Ground-state phase diagram of the hard-core lattice gas on the body-centred tetragonal lattice

The infinite body-centred tetragonal lattice consists of the integer points (x, y, z) with all three coordinates even or all odd, with metric R² = x² + y² + 3z². Each site has an occupation n = 0 or 1, and H = Σ V nᵢnⱼ − Σ μ nᵢ, counting each pair once, with couplings labelled by symmetry class. No two particles may form a pair of class 1, 2 or 3.

class | R² | example | pairs per site
1 | 4 | (0,0,0) to (2,0,0) | 2
2 | 5 | (0,0,0) to (1,1,1) | 4
3 | 8 | (0,0,0) to (2,2,0) | 2
4 | 12 | (0,0,0) to (0,0,2) | 1
5 | 13 | (0,0,0) to (3,1,1) | 8
6′ | 16 | (0,0,0) to (4,0,0), Δz = 0 | 2

Bound the ground-state energy per site, E₀, for all real V₄, V₅, V₆′ and μ.

With spatial averages θ = ⟨n⟩ and P = ⟨nᵢnⱼ⟩, the energy per site is E = −μθ + V₄P₄ + 8V₅P₅ + 2V₆′P₆′. An inequality that holds in every state of a small cluster can be averaged over all the cluster's symmetry images. That makes it a linear constraint on these moments in any configuration, periodic or not. Below, a, b, c, … are the values on a cluster's sites, in order, and brackets give the classes of their pairs.

On the pair a (0,0,0), b (0,0,2) [in class 4], L₁ = ⟨b(1−a)⟩ = θ − P₄ ≥ 0.
On the tetrahedron a (0,0,0), b (4,0,0), c (1,−1,1), d (1,1,1) [ac, ad, cd excluded; bc, bd in class 5; ab in 6′], the integer N = a−b+c+d has ⟨N⟩ = 2θ and ⟨N²⟩ = 4θ − 4P₅ − 2P₆′, so N(N−1) ≥ 0 gives L₂ = θ − 2P₅ − P₆′ ≥ 0.
On a (0,−2,0), b (−2,0,0), c (0,0,0), d (2,0,0), e (0,2,0), f (−1,−1,1), g (1,−1,1), k (−1,1,1), l (1,1,1) [ab, ac, ad, af, ag, bc, be, bf, bk, cd, ce, cf, cg, ck, cl, de, dg, dl, ek, el, fg, fk, fl, gk, gl, kl excluded; ak, al, bg, bl, df, dk, ef, eg in 5; ae, bd in 6′], N = a+b+c+d+e+f+g+k+l has ⟨N⟩ = 9θ and ⟨N²⟩ = 9θ + 16P₅ + 4P₆′, so (N−1)(N−2) ≥ 0 gives L₃ = 1 − 9θ + 8P₅ + 2P₆′ ≥ 0.
On a (−2,0,0), b (0,0,0), c (2,0,0), d (−2,2,0), e (0,2,0), f (2,2,0), g (−1,−1,1), k (1,−1,1), l (−1,1,1), m (1,1,1), add these lines, whose means follow the arrows:
  −(a + b + c + e + g + k + l + m) → −8θ
  ak + am + cg + cl + dg + eg + ek + fk → 8P₅
  ac − df → 0, in class 6′
Over 31 allowed states the least sum is −1, so L₄ = 1 − 8θ + 8P₅ ≥ 0.
On a (1,1,−1), b (0,−2,0), c (2,−2,0), d (−2,0,0), e (0,0,0), f (2,0,0), g (4,0,0), k (−2,2,0), l (0,2,0), m (2,2,0), o (4,2,0), p (0,4,0), r (2,4,0), s (1,1,1), add:
  2(a + s) + b + c + d + g + k + o + p + r → 12θ
  4as → 4P₄
  −2(ab + ac + ad + ag + ak + ao + ap + ar + bs + cs + ds + gs + ks + os + ps + rs) → −32P₅
  −(bl + cm + df + eg + ep + fr + km + lo) → −8P₆′
  bg + bk + cd + co + dp + gr + kr + op − (bm + cl + dm + eo + er + fk + fp + gl) → 0, in a further class 7, with R² = 20
Over 220 allowed states the least sum is 0, so L₅ = 3θ + P₄ − 8P₅ − 2P₆′ ≥ 0.
On a (1,−1,−1), b (−1,1,−1), c (3,1,−1), d (1,3,−1), e (0,−2,0), f (2,−2,0), g (−2,0,0), k (0,0,0), l (2,0,0), m (4,0,0), o (−2,2,0), p (0,2,0), r (2,2,0), s (4,2,0), t (0,4,0), u (2,4,0), v (−1,−1,1), w (1,−1,1), β (3,−1,1), γ (−1,1,1), ζ (1,1,1), η (3,1,1), κ (−1,3,1), ξ (1,3,1), π (3,3,1), add:
  −2(v + β + κ + π) − 3(w + γ + η + ξ) − 4(k + l + p + r + ζ) → −40θ
  aw + bγ + cη + dξ → 4P₄
  3(kη + kξ + lγ + lξ + pw + pη + rw + rγ) + 2(kβ + kκ + lv + lπ + pv + pπ + rβ + rκ) + eβ + eγ + eζ + fv + fζ + fη + gw + gζ + gκ + mw + mζ + mπ + ov + oζ + oξ + sβ + sζ + sξ + tγ + tζ + tπ + uζ + uη + uκ → 64P₅
  2(wξ + γη) + ep + fr + gl + km + kt + lu + or + ps + vβ + vκ + βπ + κπ → 16P₆′
  vη + vξ + wκ + wπ + βγ + βξ + γπ + ηκ − (em + eo + fg + fs + gt + mu + ou + st) → 0, in class 7
  2(kπ + lκ + pβ + rv) − (ao + as + bf + bu + ce + ct + dg + dm) → 0, in a further class 8, with R² = 21
Over 2,093 allowed states the least sum is −4, so L₆ = 1 − 10θ + P₄ + 16P₅ + 4P₆′ ≥ 0.

These, with the obvious P₄ ≥ 0, P₅ ≥ 0 and P₆′ ≥ 0, enclose a polytope with 12 vertices. As E is linear, its least value at a vertex bounds E₀ from below.

vertex | k with Lₖ = 0 | θ | P₄ | P₅ | P₆′ | E
I | 1, 2, 5 | 0 | 0 | 0 | 0 | 0
II | 1, 2, 3, 5 | 1/5 | 1/5 | 1/10 | 0 | (V₄ + 4V₅ − μ)/5
III | 1, 2, 3, 4 | 1/6 | 1/6 | 1/24 | 1/12 | (V₄ + 2V₅ + V₆′ − μ)/6
IV | 3, 5 | 1/6 | 0 | 1/16 | 0 | (3V₅ − μ)/6
V | 2, 3, 4, 5 | 1/6 | 0 | 1/24 | 1/12 | (2V₅ + V₆′ − μ)/6
VI | 1, 2, 4 | 1/8 | 1/8 | 0 | 1/8 | (V₄ + 2V₆′ − μ)/8
VII | 1, 3, 4 | 1/8 | 1/8 | 0 | 1/16 | (V₄ + V₆′ − μ)/8
VIII | 3, 6 | 1/8 | 0 | 1/64 | 0 | (V₅ − μ)/8
IX | 2, 4 | 1/8 | 0 | 0 | 1/8 | (2V₆′ − μ)/8
X | 3, 4, 6 | 1/8 | 0 | 0 | 1/16 | (V₆′ − μ)/8
XI | 1, 3, 6 | 1/9 | 1/9 | 0 | 0 | (V₄ − μ)/9
XII | 6 | 1/10 | 0 | 0 | 0 | −μ/10

Periodic structures realize these:
I: the empty lattice.
II: particles only where 2x + y ≡ 0 mod 5 (5-site cell, space group I4/m).
III: particles only where 3x − y ≡ 0 mod 12 (6-site cell, space group C2/m).
IV: particles only where x − 4y + z ≡ 0 mod 12 (6-site cell, space group P-1).
V: particles only where 3x + 2y + 3z ≡ 0 mod 12 (6-site cell, space group C2/m).
VI: particles only at (0,0,0), with periods (0,0,2), (4,0,0), (0,4,0) (8-site cell, space group P4/mmm).
VII: particles only where 2x + y ≡ 0 mod 8 (8-site cell, space group Cmmm).
VIII: particles only where 3x − 2y + 3z ≡ 0 mod 16 (8-site cell, space group P-1).
IX: particles only at (0,0,0), with periods (4,0,0), (0,4,0), (2,2,2) (8-site cell, space group I4/mmm).
X: particles only where 2x + y + 2z ≡ 0 mod 8 (8-site cell, space group Fmmm).
XI: particles only at (0,0,0), with periods (0,0,2), (3,3,1), (3,−3,1) (9-site cell, space group I4/mmm).
XII: particles only where 3x − 4y + 3z ≡ 0 mod 20 (10-site cell, space group P-1).

As all 12 are realized, the bound is always exact. A realized vertex is a ground state wherever no adjacent vertex (in brackets) is lower, for example:
X: 8V₅ + V₆′ ≥ μ (V), V₄ ≥ 0 (VII), V₅ ≥ V₆′ (VIII), V₆′ ≥ 0 (IX), 8V₄ + μ ≥ 9V₆′ (XI), μ ≥ 5V₆′ (XII).
XI: μ ≥ V₄ (I), V₄ + 9V₅ ≥ μ (II), V₄ + 9V₆′ ≥ μ (VII), 9V₅ ≥ 8V₄ + μ (VIII), 9V₆′ ≥ 8V₄ + μ (X), μ ≥ 10V₄ (XII).
XII: μ ≥ 0 (I), 5V₅ ≥ μ (VIII), 5V₆′ ≥ μ (X), 10V₄ ≥ μ (XI).

The last table starts from the box in which each moment has its own range, and admits the Lₖ by cluster size. It counts the region's vertices and those that a structure realizes. The searches whose results were kept took 2 s, with candidate clusters and inequalities already listed.

inequalities | vertices | realized | relative volume
none | 16 | 1 | 38500
up to 2 sites | 12 | 1 | 19200
up to 4 sites | 7 | 1 | 2400
up to 9 sites | 7 | 3 | 1.15
up to 10 sites | 11 | 9 | 1.11
up to 14 sites | 11 | 10 | 1.002
up to 25 sites | 12 | 12 | 1.000